An SU(N) antiferromagnet on a graph of seven sites and 13 bonds

Each site has one of N colours A, B, …, and Pᵢⱼ swaps two sites. Enclose the lowest eigenvalue E₀ of
  (a) H = 3P₁₂ + 3P₁₃ + P₂₄ + P₂₅ + 4P₂₆ + 4P₂₇ + P₃₄ + P₃₅ + 4P₃₆ + 4P₃₇ + 4P₄₆ + 4P₅₇ + P₆₇, with N = 3
  (b) H = P₁₂ + P₁₃ + P₂₄ + P₂₅ + P₂₆ + P₂₇ + P₃₄ + P₃₅ + P₃₆ + P₃₇ + P₄₆ + P₅₇ + P₆₇, with N = 3
  (c) H = 3P₁₂ + 3P₁₃ + P₂₄ + P₂₅ + P₂₆ + P₂₇ + P₃₄ + P₃₅ + P₃₆ + P₃₇ + P₄₆ + P₅₇ + P₆₇, with N = 4

Bounds are rounded outwards (lower ones down, upper ones up). Percentages come from the rounded numbers as printed.

(a) Each swap is ±1, so E₀ ≥ −35. A group of sites is classified by Young diagrams of at most N rows, written by their row lengths. The sum of the swaps of a new site with the group equals the content of the new box, its column minus its row (Jucys and Murphy). Too few colours forbid the lowest contents. The swaps of two new sites with a group add up to their two contents minus their own swap, which must be 1 if their boxes share a row and −1 if they share a column. Split H into the left sides of
  2(P₁₂ + P₂₆ + P₂₇ + P₁₃ + P₃₆ + P₃₇) ≥ −6: adding 2 and 3 to {1, 6, 7} gives at least 1 + 2 − 1 from (1, 1, 1), 0 − 2 − 1 from (2, 1), −1 + 0 − 1 from (3)
  P₁₂ + P₂₄ + P₂₅ + P₂₆ + P₂₇ + P₁₃ + P₃₄ + P₃₅ + P₃₆ + P₃₇ ≥ −4: adding 2 and 3 to {1, 4, 5, 6, 7} gives at least 2 − 1 − 1 from (2, 2, 1), 0 + 1 − 1 from (3, 1, 1), −2 − 1 − 1 from (3, 2), 0 − 2 − 1 from (4, 1), −1 + 0 − 1 from (5)
  P₂₆ + P₃₆ + P₄₆ + P₆₇ ≥ −2: site 6's box has content at least 1 − N = −2
  P₂₇ + P₃₇ + P₅₇ ≥ −2: site 7's box has content at least −2
  3P₄₆ + 3P₅₇ ≥ −6
The shared terms add up: 3 + 1 = 4 for P₄₆, P₅₇; 2 + 1 = 3 for P₁₂, P₁₃; 2 + 1 + 1 = 4 for P₂₆, P₂₇, P₃₆, P₃₇. So E₀ ≥ −20.

For an upper bound, take the antisymmetric states of colours A on site 1; ABC on sites 2, 5 and 7; ABC on sites 3, 4 and 6. A swap is −1 within a group, and between groups its mean is the chance that the two colours agree. So ⟨H⟩ = 3·(1/3) + 3·(1/3) + 1/3 − 1 + 4·(1/3) + 4·(−1) − 1 + 1/3 + 4·(−1) + 4·(1/3) + 4·(−1) + 4·(−1) + 1/3 = −37/3 ≤ −12.3333.

Hence −20 ≤ E₀ ≤ −12.3333, a gap of 32% of the trial energy's depth below the spectrum's mean (at 35/3). Numerically (uncertified) E₀ ≈ −18.0926, so the upper bound has 75% of the slack.

(b) Each swap is ±1, so E₀ ≥ −13. Split H into the left sides of
  (1/3)(P₁₂ + P₁₃ + P₂₄ + P₃₄) ≥ −2/3: adding 1 and 4 to {2, 3} gives at least 1 − 2 − 1 from (1, 1), −1 + 0 − 1 from (2)
  (1/3)(P₂₅ + P₂₆ + P₅₇ + P₆₇) ≥ −2/3: adding 2 and 7 to {5, 6} gives at least 1 − 2 − 1 from (1, 1), −1 + 0 − 1 from (2)
  (2/3)(P₁₂ + P₂₄ + P₂₅ + P₂₆ + P₂₇ + P₁₃ + P₃₄ + P₃₅ + P₃₆ + P₃₇) ≥ −8/3: adding 2 and 3 to {1, 4, 5, 6, 7} gives at least 2 − 1 − 1 from (2, 2, 1), 0 + 1 − 1 from (3, 1, 1), −2 − 1 − 1 from (3, 2), 0 − 2 − 1 from (4, 1), −1 + 0 − 1 from (5)
  (1/3)(P₃₅ + P₃₆ + P₅₇ + P₆₇) ≥ −2/3: adding 3 and 7 to {5, 6} gives at least 1 − 2 − 1 from (1, 1), −1 + 0 − 1 from (2)
  (1/3)(P₂₇ + P₃₇ + P₅₇ + P₆₇) ≥ −2/3: site 7's box has content at least −2
  P₄₆ ≥ −1
Here 1/3 + 2/3 = 1 for P₁₂, P₁₃, P₂₄, P₃₄, P₂₅, P₂₆; 1/3 + 1/3 + 1/3 = 1 for P₅₇, P₆₇; 2/3 + 1/3 = 1 for P₂₇, P₃₅, P₃₆, P₃₇. So E₀ ≥ −19/3 ≥ −6.3334.

For an upper bound, take the antisymmetric states of colours B on site 1; ABC on sites 2, 5 and 7; ABC on sites 3, 4 and 6. So ⟨H⟩ = 1/3 + 1/3 + 1/3 − 1 + 1/3 − 1 − 1 + 1/3 − 1 + 1/3 − 1 − 1 + 1/3 = −11/3 ≤ −3.6666.

Hence −6.3334 ≤ E₀ ≤ −3.6666, a gap of 33% of the trial energy's depth below the spectrum's mean (at 13/3). Numerically E₀ ≈ −5.7321, so the upper bound has 77% of the slack.

(c) Each swap is ±1, so E₀ ≥ −17. Split H into the left sides of
  (1/3)(P₁₂ + P₂₄ + P₂₅ + P₂₆ + P₁₃ + P₃₄ + P₃₅ + P₃₆) ≥ −4/3: adding 2 and 3 to {1, 4, 5, 6} gives at least 1 + 2 − 1 from (1, 1, 1, 1), 0 − 3 − 1 from (2, 1, 1), −2 − 1 − 1 from (2, 2), −2 − 3 + 1 from (3, 1), −1 + 0 − 1 from (4)
  (1/3)(P₁₂ + P₂₄ + P₂₅ + P₂₇ + P₁₃ + P₃₄ + P₃₅ + P₃₇) ≥ −4/3: adding 2 and 3 to {1, 4, 5, 7} gives at least 1 + 2 − 1 from (1, 1, 1, 1), 0 − 3 − 1 from (2, 1, 1), −2 − 1 − 1 from (2, 2), −2 − 3 + 1 from (3, 1), −1 + 0 − 1 from (4)
  (1/3)(P₁₂ + P₂₄ + P₂₆ + P₂₇ + P₁₃ + P₃₄ + P₃₆ + P₃₇) ≥ −4/3: adding 2 and 3 to {1, 4, 6, 7} gives at least 1 + 2 − 1 from (1, 1, 1, 1), 0 − 3 − 1 from (2, 1, 1), −2 − 1 − 1 from (2, 2), −2 − 3 + 1 from (3, 1), −1 + 0 − 1 from (4)
  (1/3)(P₁₂ + P₂₅ + P₂₆ + P₂₇ + P₁₃ + P₃₅ + P₃₆ + P₃₇) ≥ −4/3: adding 2 and 3 to {1, 5, 6, 7} gives at least 1 + 2 − 1 from (1, 1, 1, 1), 0 − 3 − 1 from (2, 1, 1), −2 − 1 − 1 from (2, 2), −2 − 3 + 1 from (3, 1), −1 + 0 − 1 from (4)
  (5/3)P₁₂ + (5/3)P₁₃ + P₄₆ + P₅₇ + P₆₇ ≥ −19/3
Here 5/3 + 1/3 + 1/3 + 1/3 + 1/3 = 3 for P₁₂, P₁₃; 1/3 + 1/3 + 1/3 = 1 for P₂₄, P₂₅, P₂₆, P₃₄, P₃₅, P₃₆, P₂₇, P₃₇. So E₀ ≥ −35/3 ≥ −11.6667.

For an upper bound, take the antisymmetric states of colours ABCD on sites 1, 2, 3 and 4; ABC on sites 5, 6 and 7. So ⟨H⟩ = 3·(−1) + 3·(−1) − 1 + 1/4 + 1/4 + 1/4 − 1 + 1/4 + 1/4 + 1/4 + 1/4 − 1 − 1 = −33/4 = −8.25.

Hence −11.6667 ≤ E₀ ≤ −8.25, a gap of 27% of the trial energy's depth below the spectrum's mean (at 17/4).